A moment hierarchy for spins 3/2 on a polyhedron of 4 triangles, 3 quadrilaterals and 3 hexagons

All 13 sites have spin s = 3/2. H = Σ J Sᵢ·Sⱼ over 21 bonds:
J = 1 on the path 1–2–…–13, 1–3, 1–12, 2–8, 4–11, 4–12, 5–7, 6–11, 9–13, 10–13
It has 6.7×10⁷ states and 6 site symmetries. Enclose its ground-state energy E₀.

Bounds are rounded outwards (lower ones down, upper ones up). Gaps and percentages come from the printed bounds.

Luttinger–Tisza. As a matrix, J + diag(μ) ⪰ 0 for μ = 1.97 on {1,3,5,6,10,13}, 1.83 on {2,7,9}, 2.83 on {4,11,12} and 2.88 on {8}. Then H + ½Σ μSᵢ² is a sum of squares, and E₀ ≥ −½Σ μ s(s+1) = −½(6×1.97×3.75 + 3×1.83×3.75 + 3×2.83×3.75 + 2.88×3.75) ≥ −53.775. With s² instead, unentangled states have ⟨H⟩ ≥ −32.265.

Or split H into solvable pieces and their symmetry images, and add up the minima. S(A) sums the spins on the sites A:
  S₈·S(2,7,9) ≥ −(3/2)×(9/2 + 1) = −8.25
  0.5 S(1,2,3)² ≥ 0.5×(1/2)×(3/2) = 0.375; likewise S(5,6,7)² and S(9,10,13)²
  S₄·S(3,5) ≥ −(3/2)×(3 + 1) = −6; likewise S₁₁·S(6,10) and S₁₂·S(1,13)
  0.5 S(4,11,12)² ≥ 0.5×(1/2)×(3/2) = 0.375
Subtract the squares' s(s+1) terms, 6×3.75 = 22.5. So E₀ ≥ −8.25 + 3×0.375 − 3×6 + 0.375 − 22.5 = −47.25. Luttinger–Tisza's optimum would make S₈·S(2,7,9) ≈ −10.8, below its minimum.

From above, couple spins of sizes a and b to c (a ⊗ b → c), step by step. In a coupled state Sᵢ acts as gᵢS(A) (projection theorem), with g = 1 at first. Joining A to B adds the energy K times the product S(A)·S(B), where K = Σ J gᵢgⱼ over the bonds between them:
  Align S(1,13) to 3: g = 1/2.
  Align S(2,7,9) to 9/2: g = 1/3.
  Align S(3,5,11) to 9/2: g = 1/3.
  Align S(4,6,10) to 9/2: g = 1/3.
  S(2,7,9) with S₈, 9/2 ⊗ 3/2 → 3: product (12 − 24.75 − 3.75)/2 = −8.25, K = 3×1×(1/3) = 1, energy −8.25; g scales by (24.75 − 8.25)/12 = 11/8 and −3/8.
  S(2,7,8,9) with S₁₂, 3 ⊗ 3/2 → 9/2: product (24.75 − 12 − 3.75)/2 = 4.5, K = 0, energy 0; g scales by (12 + 4.5)/24.75 = 2/3 and 1/3.
  S(3,5,11) with S(4,6,10), 9/2 ⊗ 9/2 → 1: product (2 − 24.75 − 24.75)/2 = −23.75, K = 6×1×(1/3)×(1/3) = 2/3, energy −95/6; g scales by 1/2 and 1/2.
  S(1,13) with S(2,7,8,9,12), 3 ⊗ 9/2 → 3/2: product (3.75 − 12 − 24.75)/2 = −16.5, K = 2×1×(11/36)×(1/2) + 2×1×(1/3)×(1/2) = 23/36, energy −253/24; g scales by (12 − 16.5)/3.75 = −6/5 and 11/5.
  S(1,2,7,8,9,12,13) with S(3,4,5,6,10,11), 3/2 ⊗ 1 → 1/2: product (0.75 − 3.75 − 2)/2 = −2.5, K = 2×1×(−3/5)×(1/6) + 4×1×(1/6)×(121/180) + 2×1×(1/6)×(11/15) = 133/270, energy −133/108.
So E₀ ≤ −8.25 − 95/6 − 253/24 − 133/108 = −7745/216, with S = 1/2.

Matrix-product states of spin 1/2 keeping 10, 30, 100 and 300 multiplets (6 s) certify E₀ ≤ −38.951, −39.800, −40.088 and −40.103. From below, minimize ⟨H⟩ over moments that obey ⟨O†O⟩ ≥ 0 for O in a growing span of operators, and two commutator conditions that any ground state meets. Quadratics are Sᵢ·Sⱼ, Sᵢ×Sⱼ and the symmetric traceless tensors SᵢᵃSⱼᵇ (also with i = j). Gaps are relative to the best trial energy, −40.103:
  the identity and the 13 spins, which is Luttinger–Tisza with the best μ (17 moments, <0.1 s): E₀ ≥ −53.650, gap 34%
  + quadratics on the 21 bonds (171 moments, 0.1 s): E₀ ≥ −42.391, gap 5.7%
  + quadratics on 51 pairs within distance 2 (479 moments, 0.5 s): E₀ ≥ −42.006, gap 4.7%
  + quadratics on all 78 pairs (566 moments, 1 s): E₀ ≥ −41.717, gap 4.0%
  + ⟨[H, Sᵢ·Sⱼ×Sₖ]⟩ = 0 (566 moments, 0.7 s): E₀ ≥ −41.671, gap 3.9%
  + ⟨[O†, [H, O]]⟩ ≥ 0 (566 moments, 3 s): E₀ ≥ −41.436, gap 3.3%
  + Sᵢ(Sⱼ·Sₖ) and Sᵢ·Sⱼ×Sₖ on connected sites (2476 moments, 12 s): E₀ ≥ −40.843, gap 1.8%
So −3.1418 ≤ E₀/13 ≤ −3.0848. Entanglement gains at least −32.265 + 40.103 = 7.838, and the enclosure's width, 0.74, is 9.4% of that.

The quadratics gain 11.933 in reaching −41.717. That bound falls to −42.693 (8% of the gain lost) without Sᵢ·Sⱼ, falls to −49.396 (64% of the gain lost) without Sᵢ×Sⱼ and falls to −41.748 (under 1% of the gain lost) without the tensors.

Uncertified mean ⟨Sᵢ·Sⱼ⟩ in the last relaxation (trial state in brackets), for 39 of the 78 pairs:
  distance 1: −1.46 (−1.37) on 6 pairs like 1–2, −1.62 (−1.64) on 3 pairs like 1–3, −2.65 (−2.63) on 6 pairs like 1–12, −2.57 (−2.55) on 3 pairs like 2–8, −1.21 (−1.18) on 3 pairs like 4–11
  distance 2: 1.21 (1.19) on 6 pairs like 1–4, 0.85 (0.78) on 6 pairs like 1–8
  distance 3: −0.55 (−0.60) on 6 pairs like 1–5
The pieces' gap of 18% arises as the trial state's unrounded correlations give S₈·S(2,7,9) ≈ −7.66 against −8.25, 0.5 S(1,2,3)² ≈ 1.25 against 0.375, S₄·S(3,5) ≈ −5.26 against −6 and 0.5 S(4,11,12)² ≈ 2.1 against 0.375.

With ⟨H⟩ at most the trial energy, quadratics and commutators certify that in any ground state ⟨Sᵢ·Sⱼ⟩, averaged over the 3 pairs like 4–11, is in [−1.5, −0.62], out of [−3.75, 2.25]. Likewise S(S+1) ≤ 7, so the total spin is at most 3/2.